20 particles with the Coulomb repulsion 1/r in a periodic 2D cell

20 identical classical particles lie in a periodic cell of area 20, which is a 1 : 2 rectangle. They and their images interact by v(r) = 1/r, in a uniform neutralizing background. Enclose e₀, the least value of the energy per particle e.

Bounds, including those on the frustration, are rounded outwards (lower ones down, upper ones up). Gaps come from the printed bounds.

The edges are 3.162, 6.325, and the wave exp(2πik·x) with indices (n₁ n₂) has k² = q/40, where q = 4n₁² + n₂². Take Ewald's split v = s + w with s = erfc(√π r)/r, and let a hat denote the Fourier transform. Then e = b + ½ Σ s(r) + ½ Σ m ŵ(k). The first sum is over a particle's partners and images, averaged over particles, and the second over k ≠ 0, with m = |Σ exp(2πik·x)|²/400. The constant is b = [−ŝ(0) − w(0)]/2 = −2. Both sums are nonnegative, and a particle's own images give 7.12×10⁻¹⁶, so e₀ ≥ −2.0000.

A Bravais lattice fits if its reciprocal basis has integer indices with determinant ±20. The best found are:
basis | q | first three r (partners) | ½ Σ s | ½ Σ m ŵ | e, at most
(2 5) (2 −5) | 41, 41 | 1.012 (4), 1.265 (2), 1.581 (2) | 0.02329 | 0.02329 | −1.95342
(3 1) (2 −6) | 37, 52 | 0.962 (2), 1.14 (2), 1.151 (2) | 0.02370 | 0.02370 | −1.95260
(1 6) (3 −2) | 40, 40 | 1 (4), 1.414 (4), 2 (4) | 0.024934 | 0.024934 | −1.95013
(2 −4) (3 4) | 32, 52 | 0.894 (2), 1.14 (2), 1.304 (2) | 0.03253 | 0.03253 | −1.9349
The best of 304 numerical descents is lower by 0.00021. A particle's nearest partners average 1 at 0.98, 2.4 at 1.01–1.05, 0.2 at 1.07, 0.4 at 1.08, 0.4 at 1.10 and 0.2 at 1.12, and its verified energy gives e₀ ≤ −1.95363.

Following Delsarte and Yudin, move a function g(x) = Σ g_k cos(2πk·x)/20 from the first sum to the second. Both stay nonnegative if g lies below s summed over images and g_k ≥ −ŵ(k), and the bound rises by [g₀ − g(0)]/2. Linear programs find g, and Taylor bounds on boxes prove the inequality. Gaps are relative to the 0.0464 between b and the upper bound. Unused waves have g_k = 0, so their ½ Σ m ŵ is dropped, which is listed for the best trial on the same scale. The relaxed (dual) optimum can give an unused wave an impossible m ≤ −0.002, and the first with k² < 5.5 is named.
q up to | waves | lower bound | gap | dropped | violated | seconds
13 | 20 | −1.9939 | 87% | 49% | m(0 4) = −0.66 | 0.1
25 | 42 | −1.9829 | 63% | 49% | m(1 5) = −0.31 | 0.3
41 | 70 | −1.9774 | 51% | 7.5% | m(3 5) = −0.066 | 0.5
89 | 142 | −1.95955 | 13% | under 0.1% | m(2 9) = −0.011 | 0.5
128 | 204 | −1.95914 | 12% | under 0.1% | m(2 11) = −0.026 | 1.1
200 | 318 | −1.95911 | 12% | under 0.1% | m(3 13) = −0.080 | 0.9
So −1.95911 ≤ e₀ ≤ −1.95363.

Some waves of the best certificate, with m averaged over those related by symmetry (uncertified; 0 means zero within the solvers' tolerance):
indices | number | q | k | ŵ | ŵ + g_k | m, relaxed | m, trial
(0 1) | 2 | 1 | 0.158 | 4.38 | 4.38 | 0 | 0
(0 2) | 2 | 4 | 0.316 | 1.35 | 1.35 | 0 | 2×10⁻⁷
(1 0) | 2 | 4 | 0.316 | 1.35 | 1.35 | 0 | 8×10⁻⁹
(0 5) | 2 | 25 | 0.791 | 0.0601 | 0.0296 | 0 | 0
(2 3) | 4 | 25 | 0.791 | 0.0601 | 0.0305 | 0 | 2×10⁻⁷
(1 5) | 4 | 29 | 0.851 | 0.0385 | 0.0154 | 0 | 3×10⁻⁶
(2 4) | 4 | 32 | 0.894 | 0.0279 | 0.00687 | 0 | 0.0002
(0 6) | 2 | 36 | 0.949 | 0.0183 | 0 | 0.17 | 0.013
(3 0) | 2 | 36 | 0.949 | 0.0183 | 0 | 0.0044 | 2×10⁻⁶
(3 1) | 4 | 37 | 0.962 | 0.0166 | 3.0×10⁻⁵ | 0 | 0.00043
(1 6) | 4 | 40 | 1.000 | 0.0122 | 0 | 0.029 | 0.0002
(3 2) | 4 | 40 | 1.000 | 0.0122 | 0.00011 | 0 | 0.11
(2 5) | 4 | 41 | 1.012 | 0.0110 | 0 | 0.047 | 0.74
(3 3) | 4 | 45 | 1.061 | 0.00740 | 0 | 0.62 | 0.11
(0 7) | 2 | 49 | 1.107 | 0.00500 | 0 | 0.78 | 0
(2 6) | 4 | 52 | 1.140 | 0.00374 | 4.0×10⁻⁵ | 0 | 0.012
(3 4) | 4 | 52 | 1.140 | 0.00374 | 0 | 0.35 | 0.0020
(1 7) | 4 | 53 | 1.151 | 0.00340 | 4.8×10⁻⁵ | 0 | 0.12
(3 5) | 4 | 61 | 1.235 | 0.00159 | 0.00083 | 0 | 3×10⁻⁵
(0 8) | 2 | 64 | 1.265 | 0.00120 | 0.0036 | 0 | 0.0002
(0 10) | 2 | 100 | 1.581 | 4.67×10⁻⁵ | 0.0020 | 0 | 0.49
Over all waves, and from unrounded values, the trial's ½ Σ (ŵ + g_k) m is 40% of the gap, with 18% from (0 10), and its pairs' s − g is the rest.

The infinite triangular crystal has e = −1.96052. This cell provably frustrates it, by between 0.0014 and 0.0069 per particle.